Relaxation rate of a kinetically constrained spin chain

In equilibrium the sites of an infinite chain independently hold 0 or 1, with probabilities 1/4 and 3/4. Site i is redrawn at rate 1 in the surroundings 0·00, 0·01, 0·11, 1·00, 1·11 (the dot is site i), and is frozen otherwise. Bound the generator's gap Δ.

All bounds are rounded outwards (lower ones down, upper ones up). The percentage width comes from the printed bounds, as does the percentage after “at least”, which is rounded down.

Minus the generator is H = Σhᵢ, where hᵢ = g(1 − average over site i), and the rate g depends on the context, which is written with a dot for that site. A site with 11 on its right is always mobile, so that string can spread to free any site, and only constants are invariant.

On 2 free sites (in parentheses) between fixed ones, the nonzero blocks of H are
0(00,01,10,11)00 (and 1 more with this spectrum): [[6,−3,−3,0], [−1,1,0,0], [−1,0,4,−3], [0,0,−1,1]]/4, characteristic polynomial x(x − 1)(4x² − 8x + 1), eigenvalues 0, (2 − √3)/2, 1, (2 + √3)/2
0(00,01,10)01 (and 1 more with this spectrum): [[6,−3,−3], [−1,1,0], [−1,0,1]]/4, eigenvalues 0, 1/4, 7/4
0(00,10)10 (and 2 more with this spectrum): [[3,−3], [−1,1]]/4, eigenvalues 0, 1
0(00,01,10,11)11: [[6,−3,−3,0], [−1,4,0,−3], [−1,0,4,−3], [0,−1,−1,2]]/4, eigenvalues 0, 1 (×2), 2
1(00,01,10,11)11: [[3,−3,0,0], [−1,4,0,−3], [0,0,3,−3], [0,−1,−1,2]]/4, eigenvalues 0, 1/2, 1, 3/2

On 3 free sites, the slowest blocks of H are
0(000,001,010,011,100,101,110,111)00: [[9,−3,−3,0,−3,0,0,0], [−1,4,0,0,0,−3,0,0], [−1,0,4,−3,0,0,0,0], [0,0,−1,4,0,0,0,−3], [−1,0,0,0,7,−3,−3,0], [0,−1,0,0,−1,2,0,0], [0,0,0,0,−1,0,4,−3], [0,0,0,−1,0,0,−1,2]]/4, characteristic polynomial x(x − 1)(4x² − 8x + 1)(64x⁴ − 384x³ + 784x² − 648x + 181), eigenvalues 0, (2 − √3)/2, 0.597, 1, 1.12, …
1(000,001,010,100,101,110)01: [[9,−3,−3,−3,0,0], [−1,1,0,0,0,0], [−1,0,1,0,0,0], [−1,0,0,7,−3,−3], [0,0,0,−1,1,0], [0,0,0,−1,0,1]]/4, characteristic polynomial x(4x − 1)²(4x − 7)(4x² − 11x + 1), eigenvalues 0, (11 − √105)/8, 1/4 (×2), 7/4, (11 + √105)/8

Upper bounds. A test function Σₓe^(ikx)uₓ gives Δ ≤ f/S, its Dirichlet form over its variance, per site. Below, [w] is 1 where the string w occurs and 0 elsewhere. For u = [110] at k = π/2, f sums probability × rate × |change|² over one direction of each move that contributes: 01(1→0)00 9/1024 × 1/4 × 1; 11(1→0)00 27/1024 × 1/4 × 2; 11(1→0)11 243/1024 × 1/4 × 1. S is the Fourier sum of the covariances at all distances, and both come from unrounded values. The best few distinct bounds from each length of string, with k the best multiple of π/2 or π/3 for each u:
u | mean | covariance at distance 0, 1, … | k | S | f | Δ ≤
[0] | 1/4 | 3/16 | 0 | 3/16 | 129/1024 | 43/64
[10] | 3/16 | 39/256, −9/256 | π | 57/256 | 129/1024 | 43/76
[11] | 9/16 | 63/256, 27/256 | 0 | 117/256 | 45/128 | 10/13
[010] | 3/64 | 183/4096, −9/4096, 27/4096 | π | 255/4096 | 69/2048 | 46/85
[110] | 9/64 | 495/4096, −81/4096, −81/4096 | π/2 | 657/4096 | 153/2048 | 34/73
[1010] | 9/256 | 0.0339, −81/65536, 351/65536, −81/65536 | π | 3249/65536 | 63/2048 | 224/361
[11010] | 27/1024 | 0.0257, −0.000695, −0.000695, −0.000695, … | π/3 | 14553/524288 | 621/32768 | 368/539
[101010] | 27/4096 | 0.00655, −0.0000435, 0.00119, −0.0000435, … | π | 0.00957 | 0.00815 | 0.852
Optimizing u on 2, 3, 7, 9 sites (2, 4, 64, 256 parameters, 0.2 s) gives Δ ≤ 0.565, 0.377, 0.287, 0.282 at k = π, 0, 0, 0.

Lower bounds. Let εₘ be the least nonzero level of m consecutive terms with the worst fixed boundary. Terms more than 2 apart commute, so their products are ≥ 0, and ‖h‖ ≤ 1. Squaring the block and adding its translates, as Knabe did, then gives Δ ≥ (mεₘ − 2²)/(m − 2), which no length below makes positive. More flexibly, a semidefinite program makes Σᵢⱼhᵢhⱼ/(m − |i − j|) − γΣhᵢ/m + Y⊗1 − 1⊗Y ≥ 0 on the block, where Y acts on the excited states of m − 1 terms, within each class of strings that they connect. Over all translates Y cancels and only distant products are missing, so H² ≥ γH and Δ ≥ γ.
m | largest matrix | εₘ ≥ | that boundary | unknowns in Y | γ | seconds
3 | 8 | 0.0941 | 1…01 | 33 | fails (≈ −0.18) | 0.02
4 | 16 | 0.0941 | 1…10 | 162 | 0.101 | 0.07
5 | 32 | 0.1014 | 1…10 | 712 | 0.202 | 0.2
6 | 64 | 0.1017 | 1…10 | 2976 | 0.250 | 5
7 | 128 | 0.1018 | 1…10 | – | not run | 0.07
8 | 256 | 0.1018 | 0…01 | – | not run | 0.2

What mattered at m = 5. Each version of that inequality is limited by a worst block state (uncertified), whose products at distance 0, 1, … add up to about the best γ, in units of its energy. With Y = 0 it has 7, 36, 17, 40, ≈0% of its energy on successive terms, whereas Y forces equal shares.
version | % of its energy in the leading contexts | products by distance | γ
Y = 0 | 1·00: 51, 0·01: 40, 0·11: 7, 0·00: 2 | 1.000, −0.329, −1.047, 0.023, ≈0 | none
no products beyond distance 2 | 1·00: 38, 0·00: 37, 0·01: 11, 1·11: 9, the rest: 5 | 1.000, −0.370, −0.633 | none
full | 1·00: 49, 1·11: 17, 0·01: 14, 0·00: 12, the rest: 8 | 1.000, −0.325, −0.549, 0.045, 0.031 | 0.202

So 0.250 ≤ Δ ≤ 0.282, a width of 11% of the upper bound. The level ε₈ ≤ 0.1019, with ≈0, ≈0, ≈0, 2, 18, 37, 27, 16% of its energy on successive terms (averaged over its degenerate states), lies at least 59% below Δ: the ends put it inside the bulk gap.